Two-sided Dirac bounds for a muon bound to a hollow W nucleus

In the continuum in three dimensions (ħ = c = 1, unit mass), the radial Dirac equations are G′ + κG/r = (1 + E − V)F and F′ − κF/r = (1 − E + V)G, with V = −0.54/2.9 for r < 2.9 and −0.54/r beyond. This models a fixed nucleus with Z = 74, with rounded parameters and no other forces, and mc² is taken as 105.7 MeV. Bound the lowest level above −1 for κ = −3 (3d5/2), κ = 2 (3d3/2) and κ = −4 (4f7/2). Errors are relative to the binding energy 1 − E.

Bounds are rounded outwards (lower ones down, upper ones up). Errors come from the printed numbers.

Eliminating F shows that Q = ∫[(G′ + κG/r)²/(1 + E − V) + (1 − E + V)G²] dr vanishes on an eigenfunction. Its denominator is positive for E > −1, as V ≤ 0. Completing the square with any guess y(r) for −F/G gives Q ≥ ∫(1 + y²)(L − E)G² dr, where L = V + (1 − y² + y′ − 2κy/r)/(1 + y²). So E ≥ inf L. Since Q falls as E rises, any G with Q < 0 at a trial energy under 1 puts a level below it (Talman's minimax). Averages are taken in G². From a simple start, and with coefficients from convex optimization, each step adds the term that does best and can be rounded and proved in interval arithmetic, with near ties going to the shorter formula. A few of the others, picked by rank, are compared with it, using unrounded and uncertified optima. The tables give L at a few radii, the lower bound's error, and the time to round and prove it. Errors are measured from the middle of a validated node count's interval.

Take κ = −3 (3d5/2). As V ≥ −0.54/r, E ≥ √(1 − (0.54/3)²) ≥ 0.9836666 (0.027%).
1. With y = 0.090741, y′ + 6y/r = 0.544446/r and L ≥ 0.9836665, tightest at r ≈ 2.9.
A node count gives 0.983670965 < E < 0.983670966.
step | L(6) | L(12) | L(18) | L(27) | L(40) | error | time
1 | 0.9836666 | 0.9836666 | 0.9836666 | 0.9836666 | 0.9836666 | 0.027% | 10 ms
G = r³ e^(−0.18r) has ⟨V⟩ ≈ −0.032396151 and ⟨0.18²/(1.9836756 − V)⟩ ≈ 0.016071669, whose sum is below −0.0163244, so E ≤ 0.9836756 (0.028%). G = r^2.97 e^(−0.181r) has ⟨V⟩ ≈ −0.0329045534 and ⟨(0.03/r + 0.181)²/(1.9836713 − V)⟩ ≈ 0.0165758425, whose sum is below −0.0163287, so E ≤ 0.9836713 (0.0020%). The Schrödinger equation gives about 0.983804, rest mass included, which these bounds exclude even without the node count.

Take κ = 2 (3d3/2).
1. With y = −2.28/r + 0.084, y′ − 4y/r = 11.4/r² − 0.336/r and L ≥ 0.98285, tightest at r ≈ 18.
2. Adding r/(25 + r²) removes 94% of the error. That gain would be 99% as large with 1/(1 + r). With y = −2.22/r + 0.0907 − 0.2424r/(25 + r²), y′ − 4y/r = 11.1/r² − 0.3628/r + 1.212(15 + r²)/(25 + r²)² and L ≥ 0.983372, tightest at r ≈ 11 and 23.
3. Adding r e^(−0.5r) removes 38% of the error. That gain would be 88% as large with e^(−r). With y = −2.19/r + 0.0909 − 0.2799r/(25 + r²) − 0.0077r e^(−0.5r), y′ − 4y/r = 10.95/r² − 0.3636/r + 1.3995(15 + r²)/(25 + r²)² + 0.00385(6 + r)e^(−0.5r) and L ≥ 0.983384, tightest at r ≈ 8.1 and 23.
A node count gives 0.98340339 < E < 0.98340340.
step | L(6) | L(11) | L(18) | L(26) | L(40) | error | time
1 | 0.98855 | 0.98369 | 0.98285 | 0.98314 | 0.98377 | 3.3% | 80 ms
2 | 0.983897 | 0.983373 | 0.983375 | 0.983374 | 0.983402 | 0.19% | 0.2 s
3 | 0.983509 | 0.983396 | 0.983386 | 0.983385 | 0.983400 | 0.12% | 0.3 s
G = r³ e^(−0.19r) has ⟨V⟩ ≈ −0.034194612 and ⟨(5/r − 0.19)²/(1.9834116 − V)⟩ ≈ 0.017606161, whose sum is below −0.0165884, so E ≤ 0.9834116 (0.049%). G = r^2.91 e^(−0.182r) has ⟨V⟩ ≈ −0.033767118 and ⟨(4.91/r − 0.182)²/(1.9834044 − V)⟩ ≈ 0.017171445, whose sum is below −0.0165956, so E ≤ 0.9834044 (0.0061%).

Take κ = −4 (4f7/2). As V ≥ −0.54/r, E ≥ √(1 − (0.54/4)²) ≥ 0.9908455984 (0.000050%).
1. With y = 0.0678104 − 0.00000002r/(1 + r), y′ + 8y/r = 0.5424832/r − 0.00000002(9 + 8r)/(1 + r)² and L ≥ 0.9908455982, tightest at r ≈ 14.
A node count gives 0.9908456029 < E < 0.9908456030.
step | L(10) | L(22) | L(32) | L(44) | L(60) | error | time
1 | 0.9908455983 | 0.9908455984 | 0.9908455985 | 0.9908455986 | 0.9908455987 | 0.000052% | 0.1 s
G = r⁴ e^(−0.14r) has ⟨V⟩ ≈ −0.018899995 and ⟨0.14²/(1.9908526 − V)⟩ ≈ 0.009752567, whose sum is below −0.0091474, so E ≤ 0.9908526 (0.076%). G = r^3.96 e^(−0.135r) has ⟨V⟩ ≈ −0.01840908621 and ⟨(0.04/r + 0.135)²/(1.99084562 − V)⟩ ≈ 0.00925469685, whose sum is below −0.00915438, so E ≤ 0.99084562 (0.00019%).

Without the node counts, the best bounds above put E(2) − E(−3) between −0.0304 and −0.0277 MeV, which fixes the sign of this spin–orbit splitting, and E(−4) − E(2) between 0.7865 and 0.7887 MeV.